Six spin-½ electrons on Haldane's sphere at 2l = 8 with Coulomb repulsion in the n = 1 level, total spin 0

N = 6 spin-½ electrons share the 9 orbitals of one Landau level on a sphere, a finite shell with l = 4. That is the value 2l = (3/2) N − 1 of the singlet ν = 2/3 state. With n_m the number of pairs of angular momentum 2l − m (spin triplets for odd m, singlets otherwise), and Haldane's pseudopotentials V_m as coefficients,
H = 0.8201 n₀ + 0.5826 n₁ + 0.6855 n₂ + 0.4897 n₃ + 0.4239 n₄ + 0.3884 n₅ + 0.3673 n₆ + 0.3552 n₇ + 0.3495 n₈.
These are the rounded values for 1/r (in units of e²/εℓ) in the n = 1 Landau level, with r the chord in magnetic lengths ℓ and radius √3. There is no neutralizing background. Bound the lowest energy E with total spin S = 0.

Bounds are rounded outwards (lower ones down, upper ones up), and the certificate's constant down. Gaps come from the printed numbers.

The 9 numbers n_m ≥ 0 sum to 15, of which S(S + 1)/2 + 3N(N − 2)/8 = 9 are triplets. Spread evenly over the pair states they give 8.325, the mean energy of all 2,520 states with S = S_z = 0. The best S = 0 vector in 500 occupation states (70 ms) gives E ≤ 7.378. Gaps to the upper bound are given as shares of the 0.947 gained below that mean.

Minimizing ⟨H⟩ over mean n_m, under conditions that every state obeys, bounds E from below. The rank-k density multipole has the square G_k = 6 + 2 Σ R_k(m) n_m ≥ 0, where the 6j symbol in R_k(m) = 9(−1)^m{4 4 8−m; 4 4 k} makes it a polynomial in x = (8 − m)(9 − m)/40 − 1: R₁ = x, R₂ = (120 x² + 3 x − 40)/77. The spin density gives G′_k = 18 + 2 (Σ_triplet − 3 Σ_singlet) R_k n_m ≥ 0.
With G₁ alone, the minimum 7.151 has n₁ = 63/11, n₄ = 6 and n₅ = 36/11, where R₁ ≈ 0.400, −0.500, −0.700 and G₁ = 0.
With G₁, …, G₄ alone, the minimum 7.175 has n₁ ≈ 6.51, n₄ ≈ 4.27, n₅ ≈ 2.49 and n₈ ≈ 1.73, where R₄ ≈ −0.392, −0.233, −0.474, 1.000 and G₁ = G₄ = 0.
With G₁, …, G₅ alone, the minimum 7.176 has n₁ ≈ 6.34, n₄ ≈ 5.61, n₅ ≈ 0.490, n₆ ≈ 0.388 and n₇ ≈ 2.17, where R₅ ≈ −0.182, −0.290, 0.318, 0.432, −0.250 and G₁ = G₄ = G₅ = 0.
Each row gives the bound, and the multipole that its minimum violates most (relative to its constant term), both from unrounded n_m.
conditions | E ≥ | gap | worst multipole | time
G_k, k ≤ 1 | 7.151 | 24% | G₄ = −4.4 | <1 ms
G_k, k ≤ 2 | 7.151 | 24% | G₄ = −4.4 | <1 ms
G_k, k ≤ 3 | 7.151 | 24% | G₄ = −4.4 | <1 ms
G_k, k ≤ 4 | 7.175 | 21% | G₅ = −0.72 | <1 ms
G_k, k ≤ 5 | 7.176 | 21% | G′₃ = −6.7 | 1 ms
all G_k, G′_k | 7.177 | 21% | all ≥ 0 | 2 ms
Onsager's choice, subtracting the potential's own multipole expansion, gives 6.743 (gap 67%).

A rounded certificate for the full linear program subtracts
0.0891 G₁ + 0.0076 G₄ + 0.003 G₅
from H, leaving the constant −0.59820 and pair energies ≥ 0.51828. So E ≥ 15·0.51828 − 0.59820 ≥ 7.176. The best trial state's excess of 0.202 over that sits, by unrounded values, in n₂ (53%), n₀ (19%), n₃ (14%) and G₄ (11%), with the other 3% in smaller terms. The unrounded certificate, which isn't printed, proves the stronger 7.177.

For cubic O, O†O + OO† has no three-body part, so it constrains the n_m too. Its positivity for O = a†a†a† (T1: 18 blocks up to 3×3, 30 ms) leaves the bound as it is. Adding O = a†a†a (T2: 24 blocks up to 9×9, 80 ms) gives 7.291 (gap 9.2%). In all, 7.291 ≤ E ≤ 7.378, with the lower bound from the run with T2, whose own certificate isn't printed.

The mean n_m at each optimum, and the structure factor from all the unrounded n_m (uncertified):
m | x | spread evenly | linear program | + T1, T2 | best trial
0 | 0.80 | 2.27 | 0 | 0.00 | 0.24
1 | 0.40 | 3.75 | 6.46 | 5.32 | 5.14
2 | 0.05 | 1.73 | 0 | 0.43 | 0.71
3 | −0.25 | 2.75 | 0 | 2.36 | 2.07
4 | −0.50 | 1.20 | 4.97 | 3.54 | 2.81
5 | −0.70 | 1.75 | 1.13 | 1.17 | 1.57
6 | −0.85 | 0.67 | 0.45 | 1.36 | 1.17
7 | −0.95 | 0.75 | 1.41 | 0.15 | 0.22
8 | −1.00 | 0.13 | 0.59 | 0.67 | 1.07
G_k/6 for k = 1, …, 8, linear program: 0, 0.97, 0.23, 0, 0, 1.64, 1.47, 0.96.
+ T1, T2: 0.00, 0.57, 0.62, 0.31, 0.25, 1.08, 1.02, 1.41.
Best trial: 0.00, 0.80, 0.41, 0.49, 0.28, 1.24, 0.74, 1.44.

The same conditions, spin by spin:
S | E ≥ | E ≤
0 | 7.291 | 7.378
1 | 7.258 | 7.391
2 | 7.222 | 7.357
3 | 7.237 | 7.282
The ground state must have S = 1, 2 or 3. A Zeeman term −B S_z forces S = 3 when B > 0.060.